Weighted cluster bounds for the extended Hubbard model of polyfuran

An infinite chain of C4H2O units is modelled by one π orbital on each of the sites A, B, C, D (carbon); E (two-coordinate oxygen). Each cell's bonds, with the far end's cell offset in brackets, are of four types:
  α: A–B, C–D, with t = 2.6
  β: B–C, with t = 2.2
  γ: D–A(1), with t = 2.2
  δ: A–E, D–E, with t = 1.8
Coordination numbers are 3 for A and D, and 2 for B, C and E.

  H = Σ_bonds [−t T_ij + V q_i q_j] + Σ_sites [(U/2) q_i² + ε q_i],

with T_ij = Σ_σ (c†_iσ c_jσ + h.c.) and q_i = n_i − Z_i. Here V = 3 and U = 8; ε = 0, Z = 1 on A, B, C and D; ε = −2, Z = 2 on E. Energies are in eV. There are n = 6/5 electrons per site, or 6 per cell, and e is the ground-state energy per site. How well do clusters of 2 to 7 sites bound e from below?

Bounds are rounded outwards (lower ones down, upper ones up), and levels are rounded down unless marked “about”. Unless stated otherwise, gaps and percentages come from the printed numbers.

Single bonds. Sharing each site's terms equally among its bonds writes H − μ Σ q_i, with μ = 6.5, as a sum of two-site operators h.
  α, 2 per cell (1 = A, 2 = B): h = −2.6 T_12 + 3 q_1 q_2 + (4/3) q_1² + 2 q_2² − (13/6) q_1 − 3.25 q_2. With N = 0 to 4 electrons the lowest levels are 11.75, 1.6317, −5.1409, −3.65 and 11/12.
  β, 1 per cell (1 = B, 2 = C): h = −2.2 T_12 + 3 q_1 q_2 + 2(q_1² + q_2²) − 3.25(q_1 + q_2). The levels are 13.5, 3.05, 0.5 − 0.1√1961 ≥ −3.9284, −3.45 and 0.5.
  γ, 1 per cell (1 = D, 2 = A): h = −2.2 T_12 + 3 q_1 q_2 + (4/3)(q_1² + q_2²) − (13/6)(q_1 + q_2). The levels are 10, 1.3, −4.5699, −91/30 and 4/3.
  δ, 2 per cell (1 = A, 2 = E): h = −1.8 T_12 + 3 q_1 q_2 + (4/3) q_1² + 2 q_2² − (13/6) q_1 − 4.25 q_2. The levels are 26, 14.625 − 0.075√1201 ≥ 12.0258, 1.7433, −0.9597 and −5/6.
A cell has ⟨Σ q_i⟩ = 0, so e ≥ [2 × (−5.1409) − 3.9284 − 4.5699 + 2 × (−0.9597)]/5 = −4.1399.

Upper bounds come from trial states. Uncorrelated sites, filled at random so as to minimize just the on-site terms, have energy 0. A Hartree–Fock state (local spins up to 0.17, hardly any net spin) gives e ≤ −1.6138. Matrix-product states of bond dimension 16, 40 and 100 give e ≤ −1.7961, −1.8040 and −1.8043. A gap is the distance from a lower bound to −1.8043, relative to the energy 1.8043 gained over the uncorrelated sites.

Anderson's clusters. Averaging a ground state over the lattice's symmetries keeps its energy and gives equivalent terms equal means. The equivalent sites are A ~ D and B ~ C. So if a cluster operator h has the same total coefficient, for each type of term, as one cell of H − μ Σ q_i, then 5e = ⟨h⟩, which is at least the lowest level λ of h over all sectors of particle number and Sᶻ. Each bound has its own best μ, and a cluster's means refer to a mixture of the lowest states of h with the right density. Several clusters (I, II, …) may share h, and then their λ add. In equal sharing, each of them counts once for every symmetric copy that it has per cell. The table gives the lower bound on e when each total is shared equally, and when the shares are optimized. Sites are named by position, so B1 is site B of cell 1.
row | sites | shape | bonds | largest sector | equal weights | optimized | gap | seconds
(a) | A0 B0 C0; D0 E0 A1; C0 D0 A1 | path; path; path | 1α 1β; 1γ 1δ; 1α 1γ | 9 | −2.8448 | −2.5251 | 40% | 0.5
(b) | A0 B0 C0; D0 E0 A1; A0 D0 E0 | path; path; path | 1α 1β; 1γ 1δ; 2δ | 9 | −3.2902 | −2.8011 | 55% | 0.4
(c) | C0 D0 E0 A1; A0 B0 C0 D0; A0 B0 D0 E0 | star; path; path | 1α 1γ 1δ; 2α 1β; 1α 2δ | 36 | −2.7287 | −2.1366 | 18% | 0.8
(d) | B0 C0 D0 E0 A1; A0 B0 C0 D0 E0 | tree; 5-ring | 1α 1β 1γ 1δ; 2α 1β 2δ | 100 | −2.4099 | −2.1161 | 17% | 0.9
(e) | A0 B0 C0 D0 E0 A1 | 5-ring, one dangling site | 2α 1β 1γ 2δ | 400 | −2.0909 | −1.9227 | 6.6% | 0.6
(f) | A0 B0 C0 D0 E0 A1 B1 | 5-ring, two dangling sites | 3α 1β 1γ 2δ | 1225 | −2.0657 | −1.9147 | 6.1% | 2
(g) | D0 A1 B1 C1 D1 E1 A2 | 5-ring, two dangling sites | 2α 1β 2γ 2δ | 1225 | −2.0629 | −1.9055 | 5.6% | 1
Optimized, (e) with 6 sites beats every equal-weight row.

Number the sites as listed, from 1. Row (b) has bonds α 12, β 23 in I, γ 13, δ 12 in II and δ 13 23 in III. Its optimized weights, at μ = 1.05, round to
  h on I = −5.2 T_12 − 2.2 T_23 + 3.02 q_1² + 7.76 q_2² + 0.24 q_3² + 6 q_1 q_2 + 3 q_2 q_3 − 2.48 q_1 − 2.35 q_2 + 0.25 q_3.
  h on II = −2.2 T_13 − 2.38 T_12 + 4.2 q_1² + 0.69 q_3² + 1.05 q_2² + 3 q_1 q_3 + 2.05 q_1 q_2 − 1.45 q_2 − 0.47 q_1 + 0.59 q_3.
  h on III = −1.22(T_13 + T_23)/2 + 0.09(q_1² + q_2²)/2 + 2.95 q_3² + 3.95(q_1 q_3 + q_2 q_3)/2 − 1.6 q_3 + 0.26(q_1 + q_2)/2.
With 0, 1, 2, … electrons the lowest levels are about 24.60, 2.65, −9.049, −9.050, −9.050, −1.84, 15.44 on I; 18.97, 5.84, −1.87, −3.68, −4.503, −0.50, 8.01 on II; 22.73, 8.26, −0.39, −0.39, −0.453, −0.38, 0.35 on III. The proved minima give e ≥ [−9.0500 − 4.5029 − 0.4529]/5 ≥ −2.8012. A separate certificate, not shown, has less rounded coefficients, and its own minima over all particle numbers give −2.8011.

Row (e) has bonds α 12 34, β 23, γ 46, δ 15 45. Its optimized weights, at μ = 0.49, round to
  h = −1.12 T_12 − 4.08 T_34 − 2.2 T_23 − 2.2 T_46 − 1.27 T_15 − 2.33 T_45 + 0.48 q_1² + 7.41 q_4² + 0.11 q_6² + 3.24 q_2² + 4.76 q_3² + 4 q_5² + 1.58 q_1 q_2 + 4.42 q_3 q_4 + 3 q_2 q_3 + 3 q_4 q_6 + 0.77 q_1 q_5 + 5.23 q_4 q_5 − 2.49 q_5 − 0.2 q_1 − 0.64 q_4 − 0.14 q_6 − 0.38 q_2 − 0.6 q_3.
The levels are about 62.94, 34.97, 16.56, 5.32, −2.38, −7.39, −9.611, −9.613, −9.612, −7.53, −2.55, 8.30, 26.04. The proved minimum gives e ≥ −9.6134/5 ≥ −1.9227.

Row (g) has bonds α 23 45, β 34, γ 12 57, δ 26 56. In its certificate, at μ = 0.97, h is the sum over rows of the coefficient times the average of the operators.
operators | equal share | mean at equal shares (uncertified) | optimized coefficient, rounded
q_i² on A and D, total 8:
  q_1², q_7² | 1/2 | 0.08 | 0.58
  q_2², q_5² | 1/2 | 0.43 | 7.42
q_i on A and D, total −1.94:
  q_1, q_7 | 1/2 | 0.003 | −0.74
  q_2, q_5 | 1/2 | −0.003 | −1.2
The terms that leave no choice add −5.2(T_23 + T_45)/2 − 2.2 T_34 − 2.2(T_12 + T_57)/2 − 3.6(T_26 + T_56)/2 + 8(q_3² + q_4²)/2 + 4 q_6² + 6(q_2 q_3 + q_4 q_5)/2 + 3 q_3 q_4 + 3(q_1 q_2 + q_5 q_7)/2 + 6(q_2 q_6 + q_5 q_6)/2 − 2.97 q_6 − 1.94(q_3 + q_4)/2.
The levels are about 65.82, 43.83, 26.99, 14.29, 4.29, −2.87, −7.95, −8.83, −9.527, −9.526, −9.31, −5.03, 1.59, 11.51, 24.12. The proved minimum gives e ≥ −9.5274/5 ≥ −1.9055. Equal weights let ⟨q_2²⟩ exceed ⟨q_1²⟩ by 0.35, and the optimum brings both to about 0.39.

Reweighting (g) gains 0.1574, or 61% of its gap at equal weights. By the unrounded bounds of separate runs, reweighting only q_i² gives 99% of that gain and only q_i gives under 1%.

The gap 0.1012 of (g) splits among the terms of H by the difference of their uncertified means:
term | coefficient per site | mean in the bound | in the best trial state | part of the gap
T_ij on α bonds | −1.04 | 1.3933 | 1.5338 | −0.146
T_ij on β bonds | −0.44 | 1.0569 | 0.8407 | 0.095
T_ij on γ bonds | −0.44 | 1.0589 | 0.6415 | 0.184
T_ij on δ bonds | −0.72 | 0.5201 | 0.5386 | −0.013
q_i² on A and D | 1.6 | 0.3883 | 0.3645 | −0.038
q_i² on B and C | 1.6 | 0.3763 | 0.3554 | −0.033
q_i² on E | 0.8 | 0.1181 | 0.1286 | 0.008
q_i q_j on α bonds | 1.2 | −0.2225 | −0.2387 | −0.019
q_i q_j on β bonds | 0.6 | −0.1573 | −0.1165 | 0.024
q_i q_j on γ bonds | 0.6 | −0.1618 | −0.0879 | 0.044
q_i q_j on δ bonds | 1.2 | −0.0469 | −0.0540 | −0.009
q_i on E | −0.4 | −0.1145 | −0.1243 | 0.004

Result: −1.9055 ≤ e ≤ −1.8043 eV, a gap of 5.6%. The lower bound comes from row (g), as worked above. The best mean-field energy found, −1.6138, is too high by 0.1905 to 0.2917.